Weighted cluster bounds for the extended Hubbard model of poly(1,3-cyclobutadienylene azomethine)

An infinite chain of C5H3N units is modelled by one π orbital on each of the sites A, B, C, D, E (carbon); F (imine nitrogen). Each cell's bonds, with the far end's cell offset in brackets, are of five types:
  α: E–F, with t = 2.6
  β: A–B, A–D, with t = 2.4
  γ: B–C, C–D, with t = 2.4
  δ: C–E, with t = 2.2
  ζ: F–A(1), with t = 2.2
Coordination numbers are 3 for A and C, and 2 for B, D, E and F.

  H = Σ_bonds [−t T_ij + V q_i q_j] + Σ_sites [(U/2) q_i² + ε q_i],

with T_ij = Σ_σ (c†_iσ c_jσ + h.c.) and q_i = n_i − 1. Here V = 3 and U = 10; ε = 0 on A, B, C, D and E; ε = −1.2 on F. Energies are in eV. There are n = 11/12 electrons per site, or 11/2 per cell (the neutral chain has 6 per cell, so it is doped), and e is the ground-state energy per site. How well do clusters of 2 to 8 sites bound e from below?

Bounds are rounded outwards (lower ones down, upper ones up), and levels are rounded down unless marked “about”. Unless stated otherwise, gaps and percentages come from the printed numbers.

Single bonds. Sharing each site's terms equally among its bonds writes H − μ Σ q_i, with μ = −9, as a sum of two-site operators h.
  α, 1 per cell (1 = E, 2 = F): h = −2.6 T_12 + 3 q_1 q_2 + 2.5(q_1² + q_2²) + 4.5 q_1 + 3.9 q_2. With N = 0 to 4 electrons the lowest levels are −0.4, −1.7 − 0.1√685 ≥ −4.3173, −4.3185, 6.7 − 0.1√685 ≥ 4.0827 and 16.4.
  β, 2 per cell (1 = A, 2 = B): h = −2.4 T_12 + 3 q_1 q_2 + (5/3) q_1² + 2.5 q_2² + 3 q_1 + 4.5 q_2. The levels are −1/3, −5/3 − (1/15)√1321 ≥ −4.0898, −4.4328, 3.1647 and 44/3.
  γ, 2 per cell (1 = B, 2 = C): h = −2.4 T_12 + 3 q_1 q_2 + 2.5 q_1² + (5/3) q_2² + 4.5 q_1 + 3 q_2. The levels are −1/3, −5/3 − (1/15)√1321 ≥ −4.0898, −4.4328, 3.1647 and 44/3.
  δ, 1 per cell (1 = C, 2 = E): h = −2.2 T_12 + 3 q_1 q_2 + (5/3) q_1² + 2.5 q_2² + 3 q_1 + 4.5 q_2. The levels are −1/3, −5/3 − (1/15)√1114 ≥ −3.8918, −4.0478, 3.3431 and 44/3.
  ζ, 1 per cell (1 = F, 2 = A): h = −2.2 T_12 + 3 q_1 q_2 + 2.5 q_1² + (5/3) q_2² + 3.9 q_1 + 3 q_2. The levels are 4/15, −3.5670, −3.9250, 83/15 − (1/15)√1258 ≥ 3.1687 and 211/15.
A cell has ⟨Σ q_i⟩ = −0.5, so e ≥ [−4.3185 + 2 × (−4.4328) + 2 × (−4.4328) − 4.0478 − 3.925 + 9 × 0.5]/6 ≥ −4.2538.

Upper bounds come from trial states. Uncorrelated sites, filled at random so as to minimize just the on-site terms, have energy 53/120. A Hartree–Fock state in a doubled cell (local spins up to 0.37, a net spin of 0.05 per site, densities that differ by up to 0.22 on equivalent sites) gives e ≤ −1.2368. Matrix-product states of bond dimension 16, 40 and 100 give e ≤ −1.4557, −1.4695 and −1.4714. A gap is the distance from a lower bound to −1.4714, relative to the energy 53/120 + 1.4714 ≈ 1.9131 gained over the uncorrelated sites.

Anderson's clusters. Averaging a ground state over the lattice's symmetries keeps its energy and gives equivalent terms equal means. The equivalent sites are B ~ D. So if a cluster operator h has the same total coefficient, for each type of term, as one cell of H − μ Σ q_i, then 6e + 0.5μ = ⟨h⟩, which is at least the lowest level λ of h over all sectors of particle number and Sᶻ. Each bound has its own best μ, and a cluster's means refer to a mixture of the lowest states of h with the right density. Several clusters (I, II, …) may share h, and then their λ add. In equal sharing, each of them counts once for every symmetric copy that it has per cell. The table gives the lower bound on e when each total is shared equally, and when the shares are optimized. Sites are named by position, so B1 is site B of cell 1.
row | sites | shape | bonds | largest sector | equal weights | optimized | gap | seconds
(a) | A0 B0 C0; C0 E0 F0; E0 F0 A1 | path; path; path | 1β 1γ; 1α 1δ; 1α 1ζ | 9 | −2.8081 | −2.6284 | 60% | 0.4
(b) | B0 C0 E0 F0; E0 F0 A1 B1; A0 B0 C0 D0 | path; path; 4-ring | 1α 1γ 1δ; 1α 1β 1ζ; 2β 2γ | 36 | −2.2430 | −1.9431 | 25% | 0.8
(c) | C0 E0 F0 A1; A0 B0 C0 D0; B0 C0 D0 E0 | path; 4-ring; star | 1α 1δ 1ζ; 2β 2γ; 2γ 1δ | 36 | −2.1061 | −1.8985 | 22% | 0.7
(d) | A0 B0 C0 E0 F0; F0 A1 B1 C1 D1; E0 F0 A1 B1 D1 | path; 4-ring, one dangling site; tree | 1α 1β 1γ 1δ; 2β 2γ 1ζ; 1α 2β 1ζ | 100 | −2.1902 | −1.8381 | 19% | 2
(e) | E0 F0 A1 B1 C1 E1; A0 B0 C0 D0 E0 F0 | path; 4-ring, two dangling sites | 1α 1β 1γ 1δ 1ζ; 1α 2β 2γ 1δ | 400 | −1.9954 | −1.7556 | 15% | 2
(f) | A0 B0 C0 E0 F0 A1; F0 A1 B1 C1 D1 E1 | path; 4-ring, two dangling sites | 1α 1β 1γ 1δ 1ζ; 2β 2γ 1δ 1ζ | 400 | −2.0546 | −1.6734 | 11% | 2
(g) | E0 F0 A1 B1 C1 D1 E1; F0 A1 B1 C1 D1 E1 F1 | 4-ring, three dangling sites; 4-ring, three dangling sites | 1α 2β 2γ 1δ 1ζ; 1α 2β 2γ 1δ 1ζ | 1225 | −1.7519 | −1.6032 | 6.9% | 5
(h) | E0 F0 A1 B1 C1 D1 E1 F1 | 4-ring, four dangling sites | 2α 2β 2γ 1δ 1ζ | 4900 | −1.6140 | −1.5703 | 5.2% | 12
With equal weights (d) loses to some smaller cluster. Optimized, (g) with 7 sites beats every equal-weight row.

Number the sites as listed, from 1. Row (a) has bonds β 12, γ 23 in I, α 23, δ 12 in II and α 12, ζ 23 in III. In its certificate, at μ = −2.75, h is the sum over rows of the coefficient times the average of the operators.
operators | equal share | mean at equal shares (uncertified) | optimized coefficient, rounded
T_ij on α bonds, total −2.6:
  II: T_23 | 1/2 | 0.54 | −1.25
  III: T_12 | 1/2 | 0.55 | −1.35
q_i² on A, total 5:
  I: q_1² | 2/3 | 0.40 | 2.94
  III: q_3² | 1/3 | 0.42 | 2.06
q_i² on C, total 5:
  I: q_3² | 2/3 | 0.40 | 2.96
  II: q_1² | 1/3 | 0.43 | 2.04
q_i² on E, total 5:
  II: q_2² | 1/2 | 0.45 | 5
  III: q_1² | 1/2 | 0.06 | 0
q_i² on F, total 5:
  II: q_3² | 1/2 | 0.06 | −0.02
  III: q_2² | 1/2 | 0.44 | 5.02
q_i q_j on α bonds, total 3:
  II: q_2 q_3 | 1/2 | −0.04 | 1.41
  III: q_1 q_2 | 1/2 | −0.04 | 1.59
q_i on F, total 1.55:
  II: q_3 | 1/2 | 0.003 | 0.09
  III: q_2 | 1/2 | 0.005 | 1.46
q_i on A, total 2.75:
  I: q_1 | 2/3 | −0.16 | 2.16
  III: q_3 | 1/3 | 0.01 | 0.59
q_i on C, total 2.75:
  I: q_3 | 2/3 | −0.16 | 1.69
  II: q_1 | 1/3 | 0.09 | 1.06
q_i on E, total 2.75:
  II: q_2 | 1/2 | −0.10 | 2.7
  III: q_1 | 1/2 | −0.01 | 0.05
The terms that leave no choice add −4.8 T_12 − 4.8 T_23 + 10 q_2² + 6 q_1 q_2 + 6 q_2 q_3 + 5.5 q_2 on I; −2.2 T_12 + 3 q_1 q_2 on II; −2.2 T_23 + 3 q_2 q_3 on III.
With 0, 1, 2, … electrons the lowest levels are about 18.55, −1.49, −10.205, −10.208, −7.83, 7.33, 37.25 on I; 7.58, −0.53, −3.490, −3.497, −3.500, 2.33, 15.28 on II; 9.57, 0.20, −3.440, −3.443, −3.448, 1.76, 13.77 on III. The proved minima give e ≥ [−10.2083 − 3.4996 − 3.4485 + 2.75 × 0.5]/6 ≥ −2.6303. A separate certificate, not shown, has less rounded coefficients, and its own minima over all particle numbers give −2.6284. Equal weights let ⟨q_2²⟩ in II exceed ⟨q_1²⟩ in III by 0.39, and the optimum brings both to about 0.36.

Reweighting (a) gains 0.1797, or 13% of its gap at equal weights. By the unrounded bounds of separate runs, reweighting only q_i² gives 67% of that gain, only q_i gives 6%, only T_ij gives under 1% and only q_i q_j gives under 1%. Reweighting all but q_i² gives 6%, all but q_i gives 67%, all but T_ij gives over 99% and all but q_i q_j gives over 99%.

The gap 1.1570 of (a) splits among the terms of H by the difference of their uncertified means:
term | coefficient per site | mean in the bound | in the best trial state | part of the gap
T_ij on α bonds | −13/30 | 0.8875 | 1.3684 | −0.208
T_ij on β bonds | −0.8 | 1.3330 | 0.8279 | 0.404
T_ij on γ bonds | −0.8 | 1.3610 | 0.8648 | 0.397
T_ij on δ bonds | −11/30 | 1.6098 | 0.8347 | 0.284
T_ij on ζ bonds | −11/30 | 1.6266 | 0.8890 | 0.270
q_i² on A | 5/6 | 0.3188 | 0.3525 | 0.028
q_i² on B and D | 5/3 | 0.4096 | 0.2094 | −0.334
q_i² on C | 5/6 | 0.3232 | 0.3412 | 0.015
q_i² on E | 5/6 | 0.3596 | 0.3342 | −0.021
q_i² on F | 5/6 | 0.3395 | 0.3128 | −0.022
q_i q_j on α bonds | 0.5 | −0.1080 | −0.1845 | −0.038
q_i q_j on β bonds | 1 | −0.2007 | −0.0808 | 0.120
q_i q_j on γ bonds | 1 | −0.2133 | −0.0868 | 0.127
q_i q_j on δ bonds | 0.5 | −0.2457 | −0.0837 | 0.081
q_i q_j on ζ bonds | 0.5 | −0.2470 | −0.1106 | 0.068
q_i on F | −0.2 | −0.0613 | 0.0069 | −0.014

Result: −1.5703 ≤ e ≤ −1.4714 eV, a gap of 5.2%. The lower bound comes from row (h), by a separate certificate that is not shown. The best mean-field energy found, −1.2368, is too high by 0.2346 to 0.3335.